Order of two Bloch levels at K in a hexagonal lattice with space group P3̄m1

A particle in the infinite continuum has H = −∇² + V, with

V = −0.2 C₁ − 0.05 C₂
C₁ = cos z
C₂ = cos(x + z) + cos(y − z) + cos(x − y − z)

The coordinates are the phases bᵢ·r of the cell's reciprocal basis, so ∇² = ∂x² + ∂x∂y + ∂y² + 0.25∂z², with energies in units of ħ²b₁²/2m. Reciprocal vectors G = (h, j, l) have integer entries, and |G|² = h² + hj + j² + 0.25l².

At Bloch vectors ±k, with k = (1/3, 1/3, 0), sector A is even under (x, y, z) → (−x, −y, −z), and odd under (x, x − y, z). Sector B is even under (−x, −x + y, −z), and odd under (−x + y, y, z). Bound their lowest levels, E_A and E_B, and Δ = E_B − E_A.

Bounds are rounded outwards (lower ones down, upper ones up), and each term in a sum's upper bound is rounded up. Percentages, and bounds on Δ for this V, come from the printed numbers.

Term by term, V ≥ v = −(0.2×1 + 0.05×3) = −0.35.

Sector A has symmetrized waves of kinetic energy 1/3, 7/12, 7/12, …, of which eight are needed.

function | kinetic energy t | mean square
f₁ = cos(2x/3 − y/3) − cos(x/3 + y/3) | 1/3 | 1
f₂ = cos(2x/3 − y/3 + z) − cos(x/3 + y/3 + z) | 7/12 | 1
f₃ = cos(2x/3 − y/3 − z) − cos(x/3 + y/3 − z) | 7/12 | 1
f₄ = sin(x/3 − 2y/3) sin z | 7/12 | 1/4
f₅ = cos(4x/3 − 2y/3 − z) − cos(2x/3 + 2y/3 − z) | 19/12 | 1
f₆ = sin(2x/3 − 4y/3) sin z | 19/12 | 1/4
f₇ = cos(5x/3 − y/3 + z) − cos(4x/3 + y/3 + z) | 31/12 | 1
f₈ = cos(5x/3 − 4y/3 − z) − cos(x/3 + 4y/3 − z) | 31/12 | 1

C₁f₁ = (1/2) f₂ + (1/2) f₃
C₂f₁ = −(1/2) f₂ + f₄ − (1/2) f₅ − f₆ + (1/2) f₇ + (1/2) f₈
Vf₁ = −0.075 f₂ − 0.1 f₃ − 0.05 f₄ + 0.025 f₅ + 0.05 f₆ − 0.025 f₇ − 0.025 f₈

So f₁ has energy θ = 1/3, and squared couplings (after normalization) w₂ = 0.075² = 0.005625, w₃ = 0.1² = 0.01, w₄ = 0.05²/4 = 0.000625, w₅ = 0.025² = 0.000625, w₆ = 0.05²/4 = 0.000625, w₇ = 0.025² = 0.000625 and w₈ = 0.025² = 0.000625. Orthogonal to f₁, H ≥ t + v ≥ 7/12 − 0.35 = 7/30. By the Schur complement, any E below 7/30 with Σ w/(t + v − E) ≤ θ − E is a lower bound. At E = 0.14 the sum is 0.01625/(7/75) + 0.00125/(82/75) + 0.00125/(157/75) ≤ 0.175 + 0.002 + 0.001 = 0.178, and θ − E = 29/150, so E_A ≥ 0.14. Temple's inequality gives nothing from f₁, since 7/30, the bound on the sector's second level, doesn't exceed θ. V averages 0 in f₃, so f₁ + u f₃ has energy (1/3 − 0.2 u + (7/12) u²)/(1 + u²), and u = 0.35 gives E_A ≤ 0.30.

Sector B starts at t = 1/3, 7/12, 4/3, …, of which four are needed.

function | t | mean square
g₁ = sin(2x/3 − y/3) − sin(x/3 − 2y/3) − sin(x/3 + y/3) | 1/3 | 3/2
g₂ = [sin(2x/3 − y/3) − sin(x/3 − 2y/3) − sin(x/3 + y/3)] cos z | 7/12 | 3/4
g₃ = [sin(4x/3 − 2y/3) − sin(2x/3 − 4y/3) − sin(2x/3 + 2y/3)] cos z | 19/12 | 3/4
g₄ = sin(5x/3 − 4y/3 − z) + sin(5x/3 − y/3 + z) − sin(4x/3 − 5y/3 − z) − sin(4x/3 + y/3 + z) − sin(x/3 − 5y/3 + z) − sin(x/3 + 4y/3 − z) | 31/12 | 3

C₁g₁ = g₂
C₂g₁ = g₂ − g₃ + (1/2) g₄
Vg₁ = −0.25 g₂ + 0.05 g₃ − 0.025 g₄

Here θ = 1/3, and w₂ = 0.25²/2 = 0.03125, w₃ = 0.05²/2 = 0.00125 and w₄ = 0.025²×2 = 0.00125. E must stay below 7/12 − 0.35 = 7/30. At E = 0.09 the sum is 0.03125/(43/300) + 0.00125/(343/300) + 0.00125/(643/300) ≤ 0.219 + 0.002 + 0.001 = 0.222, and θ − E = 73/300, so E_B ≥ 0.09. Temple fails, as 7/30 ≤ θ. V averages 0 in g₂, so g₁ + u g₂ has energy (1/3 − 0.25 u + (7/24) u²)/(1 + 0.5 u²), and u = 0.73 gives E_B ≤ 0.25.

So far −0.21 ≤ Δ ≤ 0.11, which leaves the order open. Now let P project on a sector's n functions of least kinetic energy, listed above or not. Ritz's upper bound ignores the rest. Schur's lower bound keeps the couplings to them, but lowers V to −0.35 among them. Aronszajn's lowers W = V + 0.35 ≥ 0 to WP(PWP)⁻¹PW, and also bounds the second level, which Temple's inequality needs.

sector | n | Ritz (upper) | Schur | Aronszajn | Temple | (upper − best lower)/splitting | time
A | 1 | 0.34 | 0.14 | 0.17 | no bound | 422% | 4 ms
A | 4 | 0.2798 | 0.2762 | 0.2763 | 0.2663 | 8.7% | 4 ms
A | 11 | 0.27782 | 0.27709 | 0.27709 | 0.27285 | 1.8% | 5 ms
A | 26 | 0.277224 | 0.277175 | 0.277175 | 0.276760 | 0.12% | 7 ms
A | 63 | 0.27718058 | 0.27718053 | 0.27718053 | 0.27717970 | 0.00012% | 13 ms
B | 1 | 0.34 | 0.09 | 0.15 | 0.13 | 471% | 4 ms
B | 4 | 0.2385 | 0.2365 | 0.2366 | 0.2321 | 4.7% | 4 ms
B | 10 | 0.236943 | 0.236876 | 0.236877 | 0.236503 | 0.16% | 4 ms
B | 23 | 0.23688352 | 0.23688346 | 0.23688346 | 0.23688279 | 0.00015% | 5 ms

Hence −0.04029712 ≤ Δ ≤ −0.04029701, and B is lower. Among all the levels at this k (uncertified), E_A is shared by bands 2 and 3 and E_B is band 1.

First-order perturbation theory gives Δ = 0, missing the splitting. Second order gives 1/3 − 0.01625/0.25 − 0.00125/1.25 − 0.00125/2.25 ≈ 0.2668 for A, which is provably too low, by about 26% of |Δ|. For B it gives 1/3 − 0.03125/0.25 − 0.00125/1.25 − 0.00125/2.25 ≈ 0.2068, which is provably too low, by about 75% of |Δ|.

With λV in place of V, the two unrounded second-order sums predict Δ ≈ −0.06 λ².

λ | predicted | certified Δ
−1 | −0.0600 | [−0.0403, −0.0402]
0.25 | −0.00375 | [−0.00361, −0.00360]
0.5 | −0.0150 | [−0.0131, −0.0130]
1 | −0.0600 | [−0.0403, −0.0402]
2 | −0.240 | [−0.104, −0.103]
4 | −0.960 | [−0.240, −0.239]